Ground-state bootstrap of a ring of quartic oscillators with one diagonal

On the whole of ℝ⁴, with ħ = 1, H = ½(p_x² + p_y² + p_z² + p_w²) + V and
  V = (x² + y² + z² + w²) + (x⁴ + y⁴ + z⁴ + w⁴) + (x²w² + y²z²) + 2[(x − y)² + (x − z)² + (z − w)²].
Bound the ground energy E₀ on both sides.

Bounds, including derived ones, are rounded outwards (lower ones down, upper ones up). Widths and growth factors come from the printed numbers, and keep two significant digits.

Expanded, V = x⁴ + x²w² + y⁴ + y²z² + z⁴ + w⁴ + 5x² − 4xy − 4xz + 3y² + 5z² − 4zw + 3w². The ground state is invariant under (x, y, z, w) → (−x, −y, −z, −w) and (x, y, z, w) → (z, w, x, y). The partial derivatives of V are
  V_x = 4x³ + 2xw² + 10x − 4y − 4z
  V_y = 4y³ + 2yz² − 4x + 6y
  V_z = 2y²z + 4z³ − 4x + 10z − 4w
  V_w = 2x²w + 4w³ − 4z + 6w
Stationarity, ⟨[H, O]⟩ = 0, gives
  O = xp_x: ⟨p_x²⟩ = 4⟨x⁴⟩ + 2⟨x²w²⟩ + 10⟨x²⟩ − 4⟨xy⟩ − 4⟨xz⟩
  O = yp_y: ⟨p_y²⟩ = 4⟨y⁴⟩ + 2⟨y²z²⟩ − 4⟨xy⟩ + 6⟨y²⟩
  O = xp_y − yp_x: −4⟨x³y⟩ + 4⟨xy³⟩ + 2⟨xyz²⟩ − 2⟨xyw²⟩ − 4⟨x²⟩ − 4⟨xy⟩ + 4⟨y²⟩ + 4⟨yz⟩ = 0
  O = xp_w − wp_x: −2⟨x³w⟩ + 2⟨xw³⟩ − 4⟨xz⟩ − 4⟨xw⟩ + 4⟨yw⟩ + 4⟨zw⟩ = 0
  O = yp_z − zp_y: −2⟨y³z⟩ + 2⟨yz³⟩ − 4⟨xy⟩ + 4⟨xz⟩ + 4⟨yz⟩ − 4⟨yw⟩ = 0
  O = zp_w − wp_z: 2⟨x²zw⟩ − 2⟨y²zw⟩ − 4⟨z³w⟩ + 4⟨zw³⟩ + 4⟨xw⟩ − 4⟨z²⟩ − 4⟨zw⟩ + 4⟨w²⟩ = 0
So E₀ = ⟨ε⟩, with ε = 3x⁴ + 3x²w² + 3y⁴ + 3y²z² + 3z⁴ + 3w⁴ + 10x² − 8xy − 8xz + 6y² + 10z² − 8zw + 6w².

Every state has ⟨O†O⟩ ≥ 0, and the ground state also has ⟨O†[H, O]⟩ ≥ 0, as O cannot lower its energy. For O = ∂_x + W, with a polynomial W, these are ⟨P⟩ ≥ 0 and ⟨N⟩ ≥ 0, where
  P = xV_x + W² − W_x, N = ½V_xx − 2WV_x + 0.5|∇W|², and likewise in the other variables.

From below:
  O = ∂_x + 3.2x − 0.7y − 0.64z − 0.08w: P₁ = 4x⁴ + 2x²w² + 20.24x² − 8.48xy − 8.096xz − 0.512xw + 0.49y² + 0.896yz + 0.112yw + 0.4096z² + 0.1024zw + 0.0064w² − 3.2
  O = ∂_y − 0.7x + 2.6y − 0.08z − 0.02w: P₂ = 4y⁴ + 2y²z² + 0.49x² − 7.64xy + 0.112xz + 0.028xw + 12.76y² − 0.416yz − 0.104yw + 0.0064z² + 0.0032zw + 0.0004w² − 2.6
  O = ∂_z − 0.64x − 0.08y + 3.2z − 0.7w: P₃ = 2y²z² + 4z⁴ + 0.4096x² + 0.1024xy − 8.096xz + 0.896xw + 0.0064y² − 0.512yz + 0.112yw + 20.24z² − 8.48zw + 0.49w² − 3.2
  O = ∂_w − 0.08x − 0.02y − 0.7z + 2.6w: P₄ = 2x²w² + 4w⁴ + 0.0064x² + 0.0032xy + 0.112xz − 0.416xw + 0.0004y² + 0.028yz − 0.104yw + 0.49z² − 7.64zw + 12.76w² − 2.6
  ε − 0.5P₁ − 0.5P₂ − 0.5P₃ − 0.5P₄ = x⁴ + x²w² + y⁴ + y²z² + z⁴ + w⁴ − 0.573x² + 0.0072xy − 0.016xz + 0.002xw − 0.6284y² + 0.002yz − 0.008yw − 0.573z² + 0.0072zw − 0.6284w² + 5.8
This is 5.54 plus a sum of squares, whose exact Gram matrix has size 11.
Hence E₀ ≥ 5.54.

From above:
  O = ∂_x + 3.65x − 0.006y − 0.033z + 0.089w: N₅ = −29.2x⁴ + 0.048x³y + 0.264x³z − 0.712x³w − 14.6x²w² + 0.024xyw² + 0.132xzw² − 0.356xw³ − 67x² + 29.32xy + 29.86xz − 1.78xw − 0.048y² − 0.312yz + 0.712yw − 0.264z² + 0.712zw + w² + 11.665773
  O = ∂_y − 0.006x + 3.11y + 0.089z + 0.069w: N₆ = 0.048xy³ + 0.024xyz² − 24.88y⁴ − 0.712y³z − 0.552y³w − 12.44y²z² − 0.356yz³ − 0.276yz²w − 0.048x² + 24.952xy + 0.712xz + 0.552xw − 31.32y² − 1.068yz − 0.828yw + z² + 7.842409
  O = ∂_z − 0.033x + 0.089y + 3.65z − 0.006w: N₇ = 0.132xy²z + 0.264xz³ − 0.356y³z − 14.6y²z² + 0.024y²zw − 0.712yz³ − 29.2z⁴ + 0.048z³w − 0.264x² + 0.712xy + 29.86xz − 0.312xw + y² − 1.78yz + 0.712yw − 67z² + 29.32zw − 0.048w² + 11.665773
  O = ∂_w + 0.089x + 0.069y − 0.006z + 3.11w: N₈ = −0.356x³w − 0.276x²yw + 0.024x²zw − 12.44x²w² − 0.712xw³ − 0.552yw³ + 0.048zw³ − 24.88w⁴ + x² + 0.712xz − 1.068xw + 0.552yz − 0.828yw − 0.048z² + 24.952zw − 31.32w² + 7.842409
  −ε − 0.14N₅ − 0.18N₆ − 0.14N₇ − 0.18N₈ = 1.088x⁴ − 0.00672x³y − 0.03696x³z + 0.16376x³w + 0.04968x²yw − 0.00432x²zw + 1.2832x²w² − 0.00864xy³ − 0.01848xy²z − 0.00432xyz² − 0.00336xyw² − 0.03696xz³ − 0.01848xzw² + 0.178xw³ + 1.4784y⁴ + 0.178y³z + 0.09936y³w + 1.2832y²z² − 0.00336y²zw + 0.16376yz³ + 0.04968yz²w + 0.09936yw³ + 1.088z⁴ − 0.00672z³w − 0.00864zw³ + 1.4784w⁴ − 0.7544x² − 0.69584xy − 0.61712xz + 0.38576xw − 0.49568y² + 0.38576yz + 0.09872yw − 0.7544z² − 0.69584zw − 0.49568w² − 6.08968368
This is −6.74 plus a sum of squares, whose exact Gram matrix has size 11.
Hence E₀ ≤ 6.74.

Give weight 1 to x, y, z and w and weight 2 to each momentum. Both conditions, for all O up to a total weight, and stationarity, for products of two such O, form a semidefinite program in the moments. Its least and greatest ⟨H⟩ bound E₀, and its duals are checked exactly. The width between the bounds is relative to the zero-point energy, E₀ − min V ≈ 5.82.

constraints | free moments | lower | upper | width | seconds
⟨V⟩ with position moments only | 25 | 0 | none | — | 0.03
weight 2, without ⟨O†[H, O]⟩ ≥ 0 | 23 | 5.55 | none | — | 0.04
weight 2 (19 operators) | 23 | 5.55 | 6.18 | 0.11 | 0.06
weight 3 (55 operators) | 79 | 5.81534 | 5.827 | 0.0020 | 0.6
weight 4 (140 operators) | 209 | 5.8158262 | 5.815857 | 5.3×10⁻⁶ | 16

Trial states give E₀ ≤ 6.01 (Hartree product) and E₀ ≤ 5.8158275 (15 oscillator states a variable). The bootstrap's upper bound passes the first at weight 3.

With constraints left out at weight 3, each bound's distance from the opposite end of the best interval, [5.8158262, 5.8158275], grows by the factor in brackets:

restriction | lower | upper
no O above weight 2 mixes variables | 5.800 (×32) | 5.841 (×2.3)
no O above weight 2 mixes three variables | 5.81532 (×1.0) | 5.827 (×1.0)
⟨O†O⟩ only without momenta | 3.92 (×3900) | 6.07 (×23)
no O of weight 3 acts on x or z | 5.69 (×260) | 5.96 (×13)
no O of weight 3 acts on y or w | 5.66 (×320) | 6.012 (×18)

The same constraints bound other means. The further columns are uncertified.

mean of | certified at weight 3 | a loose optimum at weight 2, without ⟨O†[H, O]⟩ ≥ 0 | Hartree product state
x² | [0.16009, 0.16104] | 0.18 | 0.14
y² | [0.1842, 0.1859] | 0.21 | 0.17
xy | [0.03694, 0.03792] | 0.049 | 0 within 10⁻⁴
yw | [0.0034, 0.0047] | 0.0079 | 0 within 10⁻⁴
x⁴ | [0.0751, 0.0772] | 0.031 | 0.061
p_x² | [1.6929, 1.6966] | 1.60 | 1.74

The covariance of x and y is in [0.03694, 0.03792], so they are correlated. The variance of x is at least 0.16, so the dipole sum rule makes its polarizability at least 4 × 0.16² ≥ 0.102. The harmonic approximation min V + ½Σω, with min V ≈ 0 and ω ≈ 1.41, 2.08, 3.16, 3.96, gives 5.305, which is provably too low.